The equation of state of the Hubbard model on the frustrated diamond chain

Spin-½ electrons move on an infinite one-dimensional lattice with sites A, B and C in each cell. Each cell's bonds, with the far end's cell offset in brackets, are of two types:
  α (sides): A–B, A–C, B–A(1), C–A(1), with t = 1
  β (short diagonals): B–C, with t = 0.8
Coordination numbers are 4 for A, and 3 for B and C.

  H = −Σ_bonds t T_ij + Σ_sites U d_i,

with T_ij = Σ_σ (c†_iσ c_jσ + h.c.), n_i = n_i↑ + n_i↓ and d_i = n_i↑ n_i↓. Here U = 5. Let e(n) be the ground-state energy per site at n electrons per site. What do bounds on it prove about the chemical potential, the charge gap at n = 1/3 and phase separation?

Bounds are rounded outwards (lower ones down, upper ones up), the lines' intercepts down and trial values Φ up. Percentages come from the printed numbers.

Lower bounds come from Anderson's argument. In a symmetry-averaged state equivalent terms have equal means, so one cell of H − μ Σ n_i has the same mean as any cluster operator h with the same total coefficient for each type of term. That mean is at least the lowest level of h over all particle numbers. The equivalent sites are B ~ C. The coefficients are optimized on the sites A0 B0 C0 A1, and then on A0 B0 C0 A1 B1 C1 A2 B2, there with T_ij and S_i·S_j allowed on further pairs (S_i the spin at i), in 24 s a point. Sites are named by position, so B1 is site B of cell 1. Upper bounds are from matrix-product states of bond dimension up to 56. The gap between the two is given relative to the energy that the upper bound gains over uncorrelated sites, filled at random so as to minimize just the on-site terms.

At n = 1/3, with sites numbered from 1 as listed, the coefficients on four sites, at μ = −2.45, round to
  h = −4(T_12 + T_13 + T_24 + T_34)/4 − 0.8 T_23 + 5(d_1 + d_4)/2 + 10(d_2 + d_3)/2 + 2.45(n_1 + n_4)/2 + 4.9(n_2 + n_3)/2.
With 0, 1, 2, … electrons the lowest levels are about 0.00, −0.574, −0.572, 1.27, 4.35, 8.58, 13.78, 21.45, 29.70. The proved minimum gives e ≥ [−0.5738 − 2.45]/3 ≥ −1.008.

The table's other lower bounds, including all those on 8 sites, come from separate certificates that are not shown. Unless stated otherwise, what follows uses the better lower bound in each row. Each certificate holds at every density, as a line of slope μ below e(n).
n | lower bound, 4 sites | lower bound, 8 sites | upper bound | uncorrelated sites | gap | the better bound's line
1/6 | −0.543 | −0.529 | −0.513 | 0 | 3.1% | −0.044 − 2.913n
1/3 | −1.008 | −0.942 | −0.905 | 0 | 4.1% | −0.304 − 1.915n
1/2 | −1.393 | −1.166 | −1.121 | 0 | 4.0% | −0.866 − 0.601n
2/3 | −1.286 | −1.194 | −1.156 | 0 | 3.3% | −1.706 + 0.767n
5/6 | −1.036 | −0.927 | −0.885 | 0 | 4.7% | −2.582 + 1.985n
1 | −0.730 | −0.568 | −0.539 | 0 | 5.4% | −2.876 + 2.308n
4/3 | 0.680 | 0.807 | 0.844 | 1.667 | 4.5% | −6.356 + 5.372n
5/3 | 2.600 | 2.663 | 2.698 | 3.333 | 5.5% | −7.526 + 6.113n
11/6 | 3.757 | 3.772 | 3.788 | 4.167 | 4.2% | −9.254 + 7.105n
Exactly, e(0) = 0 and e(2) = 5.

Since e is convex, its slopes on either side of n lie between those of any chords to a lower and a higher density. The best chords give:
  n = 1/6: μ ≥ (−0.529 − 0)/(1/6) ≥ −3.18 and μ ≤ (−0.905 + 0.529)/(1/6) ≤ −2.25
  n = 1/3: μ ≥ (−0.942 + 0.513)/(1/6) ≥ −2.58 and μ ≤ (−1.121 + 0.942)/(1/6) ≤ −1.07
  n = 1/2: μ ≥ (−1.166 + 0.905)/(1/6) ≥ −1.57 and μ ≤ (−1.156 + 1.166)/(1/6) ≤ 0.06
  n = 2/3: μ ≥ (−1.194 + 1.121)/(1/6) ≥ −0.44 and μ ≤ (−0.885 + 1.194)/(1/6) ≤ 1.86
  n = 5/6: μ ≥ (−0.927 + 1.156)/(1/6) ≥ 1.37 and μ ≤ (−0.539 + 0.927)/(1/6) ≤ 2.33
  n = 1: μ ≥ (−0.568 + 0.885)/(1/6) ≥ 1.90 and μ ≤ (0.844 + 0.568)/(1/3) ≤ 4.24
  n = 4/3: μ ≥ (0.807 + 0.539)/(1/3) ≥ 4.03 and μ ≤ (2.698 − 0.807)/(1/3) ≤ 5.68
  n = 5/3: μ ≥ (2.663 − 0.844)/(1/3) ≥ 5.45 and μ ≤ (3.788 − 2.663)/(1/6) ≤ 6.75
  n = 11/6: μ ≥ (3.772 − 2.698)/(1/6) ≥ 6.44 and μ ≤ (5 − 3.772)/(1/6) ≤ 7.37
The charge gap at n = 1/3, the jump of the slope, is at most −1.07 + 2.58 = 1.51. Chords cannot show that it is positive.

If two densities coexist, e is linear between them. That rules out these pairs, and any that enclose them:
  0 and 1/3: mixed with weights 1/2 and 1/2, they have energy at least −0.471, but e(1/6) ≤ −0.513;
  1/6 and 1/2: mixed with weights 1/2 and 1/2, they have energy at least −0.848, but e(1/3) ≤ −0.905;
  1/3 and 2/3: mixed with weights 1/2 and 1/2, they have energy at least −1.068, but e(1/2) ≤ −1.121;
  1/2 and 5/6: mixed with weights 1/2 and 1/2, they have energy at least −1.047, but e(2/3) ≤ −1.156;
  2/3 and 1: mixed with weights 1/2 and 1/2, they have energy at least −0.881, but e(5/6) ≤ −0.885;
  5/6 and 4/3: mixed with weights 2/3 and 1/3, they have energy at least −0.349, but e(1) ≤ −0.539;
  1 and 5/3: mixed with weights 1/2 and 1/2, they have energy at least 1.047, but e(4/3) ≤ 0.844;
  4/3 and 11/6: mixed with weights 1/3 and 2/3, they have energy at least 2.783, but e(5/3) ≤ 2.698;
  5/3 and 2: mixed with weights 1/2 and 1/2, they have energy at least 3.831, but e(11/6) ≤ 3.788.

At a given μ the density minimizes e − μn. A line a + sn and a trial value Φ of e − μn then require a + (s − μ)n ≤ Φ.
  At μ = −1 the state with n = 1/2 reaches −0.621, so n ≥ (−0.621 + 0.304)/(−1.915 + 1) ≥ 0.34 and n ≤ (−0.621 + 0.866)/(−0.601 + 1) ≤ 0.62.
  At μ = 1 the state with n = 2/3 reaches −1.822, so n ≥ (−1.822 + 0.866)/(−0.601 − 1) ≥ 0.59 and n ≤ (−1.822 + 2.582)/(1.985 − 1) ≤ 0.78.
  At μ = 3 the state with n = 1 reaches −3.539, so n ≥ (−3.539 + 2.876)/(2.308 − 3) ≥ 0.95 and n ≤ (−3.539 + 6.356)/(5.372 − 3) ≤ 1.19.
  At μ = 5 the state with n = 4/3 reaches −5.822, so n ≥ (−5.822 + 2.876)/(2.308 − 5) ≥ 1.09 and n ≤ (−5.822 + 6.356)/(5.372 − 5) ≤ 1.44.